Eleven impenetrable particles of unequal masses

Point particles of masses 2, 2, 3, 3, 6, 3, 6, 2, 2, 6 and 3 keep that order in a hard box of length 1. H = −Σ(1/mᵢ)∂ᵢ², and ψ vanishes at every contact, so this is a billiard in an 11-simplex. Bound its ground energy E, in units of π².

Bounds are rounded outwards (lower ones down, upper ones up). Percentages come from the printed bounds.

Equal masses m are free fermions with E = 506/m, and adding mass lowers E, so 253/3 ≤ E ≤ 253.

Let s₀, …, s₁₁ be the gaps. Their product φ is positive, and its local energy Hφ/φ, whose minimum is a lower bound (Barta), is 1/(s₀s₁) + 1/(s₁s₂) + 2/(3s₂s₃) + 2/(3s₃s₄) + 1/(3s₄s₅) + 2/(3s₅s₆) + 1/(3s₆s₇) + 1/(s₇s₈) + 1/(s₈s₉) + 1/(3s₉s₁₀) + 2/(3s₁₀s₁₁). Apply AM–GM with the weights (8, 6, 5, 6, 3, 6, 3, 7, 7, 3, 8)/62. The resulting monomial is least at s = (8, 14, 11, 11, 9, 9, 9, 10, 14, 10, 11, 8)/124, so π²E ≥ 8×62³/(8¹⁶·9²⁷·10²⁰·11³³·12⁶·14⁴²·15⁵·16⁸·18²¹·24⁸)^(1/62), or E ≥ 106.2.

Dropping the kinetic energy of every (k + 1)-th particle turns it into a wall that may stand anywhere. A block between walls costs e/length², and by Hölder the blocks together cost at least (Σ∛e)³. Unequal blocks are triangles and tetrahedra, certified by finite elements. Their e and all cube roots are rounded down.

k | frozen particles | blocks' masses and e | cost
1 | 1, 3, 5, 7, 9, 11 | (2) 1/2; (3) 1/3; (3) 1/3; (2) 1/2; (6) 1/6 | (0.793 + 0.693 + 0.693 + 0.793 + 0.550)³ ≥ 43.68
1 | 2, 4, 6, 8, 10 | (2) 1/2; (3) 1/3; (6) 1/6; (6) 1/6; (2) 1/2; (3) 1/3 | (0.793 + 0.693 + 0.550 + 0.550 + 0.793 + 0.693)³ ≥ 67.51
2 | 1, 4, 7, 10 | (2, 3) 2.062; (6, 3) 1.214; (2, 2) 5/2; (3) 1/3 | (1.272 + 1.066 + 1.357 + 0.693)³ ≥ 84.48
2 | 2, 5, 8, 11 | (2) 1/2; (3, 3) 5/3; (3, 6) 1.214; (2, 6) 1.555 | (0.793 + 1.185 + 1.066 + 1.158)³ ≥ 74.19
2 | 3, 6, 9 | (2, 2) 5/2; (3, 6) 1.214; (6, 2) 1.555; (6, 3) 1.214 | (1.357 + 1.066 + 1.158 + 1.066)³ ≥ 100.3
3 | 1, 5, 9 | (2, 3, 3) 5.427; (3, 6, 2) 4.622; (6, 3) 1.214 | (1.757 + 1.665 + 1.066)³ ≥ 90.39
3 | 2, 6, 10 | (2) 1/2; (3, 3, 6) 3.752; (6, 2, 2) 5.063; (3) 1/3 | (0.793 + 1.553 + 1.717 + 0.693)³ ≥ 107.5
3 | 3, 7, 11 | (2, 2) 5/2; (3, 6, 3) 3.907; (2, 2, 6) 5.063 | (1.357 + 1.575 + 1.717)³ ≥ 100.4
3 | 4, 8 | (2, 2, 3) 6.125; (6, 3, 6) 2.964; (2, 6, 3) 4.622 | (1.829 + 1.436 + 1.665)³ ≥ 119.8

Each particle moves in k of its k + 1 rows, so E ≥ 43.68 + 67.51 ≥ 111.1, E ≥ (84.48 + 74.19 + 100.3)/2 ≥ 129.4 and E ≥ (90.39 + 107.5 + 100.4 + 119.8)/3 ≥ 139.3. From above, try Πsᵃ, with a power a for each gap.

gap | adjacent Σ1/m | a | Σ(1/m)/(2a − 1) | mean s
s₀ | 1/2 | 5/4 | 1/3 | 3.5/46 = 0.076
s₁ | 1/2 + 1/2 = 1 | 7/4 | 2/5 | 4.5/46 = 0.098
s₂ | 1/2 + 1/3 = 5/6 | 3/2 | 5/12 | 4/46 = 0.087
s₃ | 1/3 + 1/3 = 2/3 | 3/2 | 1/3 | 4/46 = 0.087
s₄ | 1/3 + 1/6 = 1/2 | 5/4 | 1/3 | 3.5/46 = 0.076
s₅ | 1/6 + 1/3 = 1/2 | 5/4 | 1/3 | 3.5/46 = 0.076
s₆ | 1/3 + 1/6 = 1/2 | 5/4 | 1/3 | 3.5/46 = 0.076
s₇ | 1/6 + 1/2 = 2/3 | 3/2 | 1/3 | 4/46 = 0.087
s₈ | 1/2 + 1/2 = 1 | 7/4 | 2/5 | 4.5/46 = 0.098
s₉ | 1/2 + 1/6 = 2/3 | 3/2 | 1/3 | 4/46 = 0.087
s₁₀ | 1/6 + 1/3 = 1/2 | 5/4 | 1/3 | 3.5/46 = 0.076
s₁₁ | 1/3 | 5/4 | 2/9 | 3.5/46 = 0.076

With Σ(2a + 1) = 46 and the fourth column's sum, Dirichlet's integral gives π²E ≤ 45×44×(739/180)/4. A polynomial factor improves on it:

degree | terms | E ≤ | excess over 139.3 | time
0 | 1 | 206.0 | 48% | 5 ms
1 | 12 | 204.8 | 47% | 6 ms
2 | 78 | 188.6 | 35% | 10 ms
3 | 364 | 184.8 | 33% | 0.2 s

So 139.3 ≤ E ≤ 184.8, where the lower bound is that of k = 3. The last trial state has the mean gaps (0.077, 0.099, 0.092, 0.086, 0.078, 0.077, 0.077, 0.086, 0.098, 0.085, 0.077, 0.068).